Ground-state bootstrap of a double well coupled to three harmonic modes

On the whole of ℝ⁴, with ħ = 1, H = ½(p_x² + p_y² + p_z² + p_w²) + V and
  V = (x² − 1)² + 0.25(y − x²/4)² + 2(z − x)² + 0.25(w − x²)².
Bound the ground energy E₀ on both sides.

Bounds, including derived ones, are rounded outwards (lower ones down, upper ones up). Widths and growth factors come from the printed numbers, and keep two significant digits.

Expanded, V = 1.265625x⁴ − 0.125x²y − 0.5x²w − 4xz + 0.25y² + 2z² + 0.25w² + 1. The ground state is invariant under (x, z) → (−x, −z). The partial derivatives of V are
  V_x = 5.0625x³ − 0.25xy − xw − 4z
  V_y = −0.125x² + 0.5y
  V_z = −4x + 4z
  V_w = −0.5x² + 0.5w
Stationarity, ⟨[H, O]⟩ = 0, gives
  O = xp_x: ⟨p_x²⟩ = (81⟨x⁴⟩ − 4⟨x²y⟩ − 16⟨x²w⟩ − 64⟨xz⟩)/16
  O = yp_y: ⟨p_y²⟩ = −0.125⟨x²y⟩ + 0.5⟨y²⟩
  O = zp_z: ⟨p_z²⟩ = −4⟨xz⟩ + 4⟨z²⟩
  O = wp_w: ⟨p_w²⟩ = −0.5⟨x²w⟩ + 0.5⟨w²⟩
  O = p_y: −0.125⟨x²⟩ + 0.5⟨y⟩ = 0
  O = p_w: −0.5⟨x²⟩ + 0.5⟨w⟩ = 0
So E₀ = ⟨ε⟩, with ε = 3.796875x⁴ − 0.3125x²y − 1.25x²w − 8xz + 0.5y² + 4z² + 0.5w² + 1.

Every state has ⟨O†O⟩ ≥ 0, and the ground state also has ⟨O†[H, O]⟩ ≥ 0, as O cannot lower its energy. For O = ∂_x + W, with a polynomial W, these are ⟨P⟩ ≥ 0 and ⟨N⟩ ≥ 0, where
  P = xV_x + W² − W_x, N = ½V_xx − 2WV_x + 0.5|∇W|², and likewise in the other variables.

From below:
  O = ∂_x + 1.6x − 1.3z: P₁ = 5.0625x⁴ − 0.25x²y − x²w + 2.56x² − 8.16xz + 1.69z² − 1.6
  O = ∂_y + 0.7y − 0.2x²: P₂ = 0.04x⁴ − 0.405x²y + 0.99y² − 0.7
  O = ∂_z − 1.3x + 1.5z: P₃ = 1.69x² − 7.9xz + 6.25z² − 1.5
  O = ∂_w + 0.7w − 0.7x²: P₄ = 0.49x⁴ − 1.48x²w + 0.99w² − 0.7
  ε − 0.5P₁ − 0.5P₂ − 0.5P₃ − 0.5P₄ = 1.000625x⁴ + 0.015x²y − 0.01x²w − 2.125x² + 0.03xz + 0.005y² + 0.03z² + 0.005w² + 3.25
This equals 2.07 + Σ vᵀGv, where the positive pivots of G's Gaussian elimination show that it is a sum of squares:
  v = (w, y, x², 1), G = [0.005, 0, −0.005, 0; 0, 0.005, 0.0075, 0; −0.005, 0.0075, 1.000625, −1.0675; 0, 0, −1.0675, 1.18], pivots ≈ 0.0050, 0.0050, 0.98, 0.022
  v = (z, x), G = [0.03, 0.015; 0.015, 0.01], pivots ≈ 0.030, 0.0025
Hence E₀ ≥ 2.07.

Give weight 1 to x and weight 2 to y, z, w and each momentum. Both conditions, for all O up to a total weight, and stationarity, for products of two such O, form a semidefinite program in the moments. Its least and greatest ⟨H⟩ bound E₀, and its duals are checked exactly. The width between the bounds is relative to the zero-point energy, E₀ − min V ≈ 2.96.

constraints | free moments | lower | upper | width | seconds
⟨V⟩ with position moments only | 11 | 0 | none | — | 0.01
weight 2, without ⟨O†[H, O]⟩ ≥ 0 | 8 | 2.18 | none | — | 0.02
weight 2 (10 operators) | 8 | 2.18 | 3.16 | 0.33 | 0.04
weight 3 (18 operators) | 24 | 2.903 | 3.14 | 0.080 | 0.07
weight 4 (54 operators) | 66 | 2.95539 | 2.95626 | 2.9×10⁻⁴ | 1
weight 5 (90 operators) | 176 | 2.955549 | 2.955575 | 8.8×10⁻⁶ | 10

Trial states give E₀ ≤ 3.35 (Hartree product) and E₀ ≤ 2.955562 (20 oscillator states a variable). The bootstrap's upper bound passes the first at weight 2.

With constraints left out at weight 4, each bound's distance from the opposite end of the best interval, [2.955549, 2.955562], grows by the factor in brackets:

restriction | lower | upper
no product of two momenta | 2.9517 (×22) | 3.018 (×88)
no O above weight 2 mixes variables | 2.928 (×160) | 3.09 (×190)
⟨O†[H, O]⟩ ≥ 0 only to weight 3, stationarity kept | 2.921 (×200) | 3.14 (×260)
no O of weight 4 acts on x | 2.916 (×230) | 3.14 (×260)
no O of weight 4 acts on z | 2.9522 (×20) | 3.010 (×77)

The same constraints bound other means. The further columns are uncertified.

mean of | certified at weight 4 | a loose optimum at weight 2, without ⟨O†[H, O]⟩ ≥ 0 | Hartree product state
y | [0.12827, 0.12856] | 0.26 | 0.14
w | [0.5130, 0.5143] | 1.03 | 0.56
x² | [0.5130, 0.5143] | 1.03 | 0.56
y² | [0.72637, 0.72645] | 0.77 | 0.73
z² | [0.5796, 0.5810] | 1.06 | 0.61
w² | [1.0154, 1.0166] | 1.78 | 1.02
x²y² | [0.37816, 0.37904] | not fixed | 0.40
z²w² | [0.6630, 0.6652] | not fixed | 0.62
yw | [0.07709, 0.07736] | 0.27 | 0.077

O = x + 0.92z + 0.05xy + 0.18xw − 0.16x³ has zero mean, ⟨O[H, O]⟩ ≤ 0.8387 and ⟨O²⟩ ≥ 1.6263, so E₁ − E₀ ≤ 0.516 (diagonalization gives 0.490). The variance of x is at least 0.513, so the dipole sum rule makes its polarizability at least 4 × 0.513² ≥ 1.052. The harmonic approximation min V + ½Σω, with min V ≈ 0 and ω ≈ 0.62, 0.71, 1.63, 3.95, gives 3.455, which is provably too high.